Ground state of a quantum tree with eight Dirichlet ends

The wires are AB, BC, BD, BE, EF, FG, FI, GH, HJ, HK, JL, JM, KN, AO, AO, DO, DO, EO, GO, JO, KO of length 1. On each, the Hamiltonian is −d²/dx². At an end marked O, ψ = 0. At the vertices A to N, ψ is continuous and its outgoing slopes add up to zero. Bound the lowest level λ₁.

Bounds are rounded outwards (lower ones down, upper ones up), and the tabulated energies are rounded up. Gaps come from the printed bounds.

The total length is 21, and cutting BC, FI, JL, JM or KN would isolate a part from O, so rearrangement onto an interval with one free end gives λ₁ ≥ π²/1764 ≥ 0.00559.

The torsion function w solves −w″ = 1. Its vertex values, named after the vertices, obey Σ(own − neighbour's)/ℓ = Σℓ/2, summed over a vertex's wires, of lengths ℓ:

6A − 2B = 3
−A + 4B − C − D − E = 2
−2B + 2C = 1
−2B + 6D = 3
−2B + 6E − 2F = 3
−2E + 6F − 2G − 2I = 3
−2F + 6G − 2H = 3
−2G + 6H − 2J − 2K = 3
−2F + 2I = 1
−H + 4J − L − M = 2
−2H + 6K − 2N = 3
−2J + 2L = 1
−2J + 2M = 1
−2K + 2N = 1

So (A, B, C, D, E, F, G, H, I, J, K, L, M, N) = (600, 1146, 1364, 600, 1148, 1644, 1268, 1506, 1862, 1407, 1189, 1625, 1625, 1407)/436.

wire | ℓ | w, with x from the first end | maximum | ∫w | ∫w²
AB | 1 | 150/109 + 191x/109 − x²/2 | 2.628 at B | 2.086 | 4.48
BC | 1 | 573/218 + x − x²/2 | 3.128 at C | 2.962 | 8.79
BD | 1 | 573/218 − 82x/109 − x²/2 | 2.628 at B | 2.086 | 4.48
BE | 1 | 573/218 + 55x/109 − x²/2 | 2.756 at x = 55/109 | 2.714 | 7.37
EF | 1 | 287/109 + 357x/218 − x²/2 | 3.771 at F | 3.285 | 10.90
FG | 1 | 411/109 − 79x/218 − x²/2 | 3.771 at F | 3.423 | 11.78
FI | 1 | 411/109 + x − x²/2 | 4.271 at I | 4.104 | 16.86
GH | 1 | 317/109 + 114x/109 − x²/2 | 3.454 at H | 3.265 | 10.68
HJ | 1 | 753/218 + 119x/436 − x²/2 | 3.491 at x = 119/436 | 3.424 | 11.73
HK | 1 | 753/218 − 99x/436 − x²/2 | 3.454 at H | 3.174 | 10.12
JL | 1 | 1407/436 + x − x²/2 | 3.727 at L | 3.560 | 12.70
JM | 1 | 1407/436 + x − x²/2 | 3.727 at M | 3.560 | 12.70
KN | 1 | 1189/436 + x − x²/2 | 3.227 at N | 3.060 | 9.39
AO | 1 | 150/109 − 191x/218 − x²/2 | 1.376 at A | 0.771 | 0.75
AO | 1 | 150/109 − 191x/218 − x²/2 | 1.376 at A | 0.771 | 0.75
DO | 1 | 150/109 − 191x/218 − x²/2 | 1.376 at D | 0.771 | 0.75
DO | 1 | 150/109 − 191x/218 − x²/2 | 1.376 at D | 0.771 | 0.75
EO | 1 | 287/109 − 465x/218 − x²/2 | 2.633 at E | 1.400 | 2.54
GO | 1 | 317/109 − 525x/218 − x²/2 | 2.908 at G | 1.537 | 3.07
JO | 1 | 1407/436 − 1189x/436 − x²/2 | 3.227 at J | 1.697 | 3.75
KO | 1 | 1189/436 − 971x/436 − x²/2 | 2.727 at K | 1.447 | 2.71

For a positive function, the least value of −w″/w is a lower bound (Barta), so λ₁ ≥ 1/max w ≥ 0.2341. As a trial state, w gives λ₁ ≤ ∫w/∫w² ≈ 49.87/147.1, at most 0.3391.

Grounding one more vertex (ψ = 0 there) gives a lowest level of at most λ₂. The new torsion function peaks at 4.109 for A, 139/38 for B, 3.988 for C, 4.109 for D, 57/16 for E, 67/20 for F, 3 for G, 155/46 for H, 3.534 for I, 3.866 for J, 55/14 for K, 4.085 for L, 4.085 for M and 4.110 for N. With G grounded it has A = 37/29, B = 135/58, C = 82/29, D = 37/29, E = 56/29, F = 57/29, H = 2, I = 143/58, J = 5/2, K = 2, L = 3, M = 3, N = 5/2 and peaks at L and at M, so Barta gives λ₂ ≥ 0.333.

With more digits, the energy of w is 49.8693/147.077 ≈ 0.33907, and its variance is 21/147.077 − 0.33907² ≈ 0.02781. Temple's inequality needs λ₂ above that energy, so 0.333 is of no use with w. Each further step solves −v″ = w and replaces w by v. The table gives its energy and variance, and Temple's bound both with λ₂ ≥ 0.333 and with λ₂ ≥ 0.468, which an exact count of levels proves.

step | upper | variance | lower, with 0.333 | with 0.468 | smaller gap/upper | time so far
1 | 0.3391 | 0.02781 | no bound | 0.1233 | 64% | <1 ms
2 | 0.325532 | 0.001109 | 0.1770 | 0.3177 | 2.4% | 3 ms
3 | 0.32312 | 0.0002689 | 0.2959 | 0.3212 | 0.59% | 6 ms
4 | 0.322368 | 9.015×10⁻⁵ | 0.31388 | 0.32174 | 0.19% | 9 ms

With the bound on λ₂ at 1.45 times the last energy, this converges slowly. On a wire of length ℓ, a solution of energy k² is fixed by its end values, which allows an exact count. The number of levels below k² is Σ⌊kℓ/π⌋ plus the number of negative Gaussian pivots of the vertex matrix with diagonal Σ cot kℓ and off-diagonals −1/sin kℓ.

Here every kℓ is below π, so only the pivots count.

k | pivots, A to N | count
0.5673 | 4.71, 5.54, 0.945, 3.67, 3.38, 3.68, 3.77, 3.79, 0.337, 5.21, 3.42, 0.862, 0.282, 0.00068 | 0
0.5674 | 4.71, 5.54, 0.944, 3.67, 3.38, 3.68, 3.77, 3.79, 0.337, 5.21, 3.42, 0.862, 0.281, −0.0019 | 1

The count alone gives 0.32182 ≤ λ₁ ≤ 0.32195.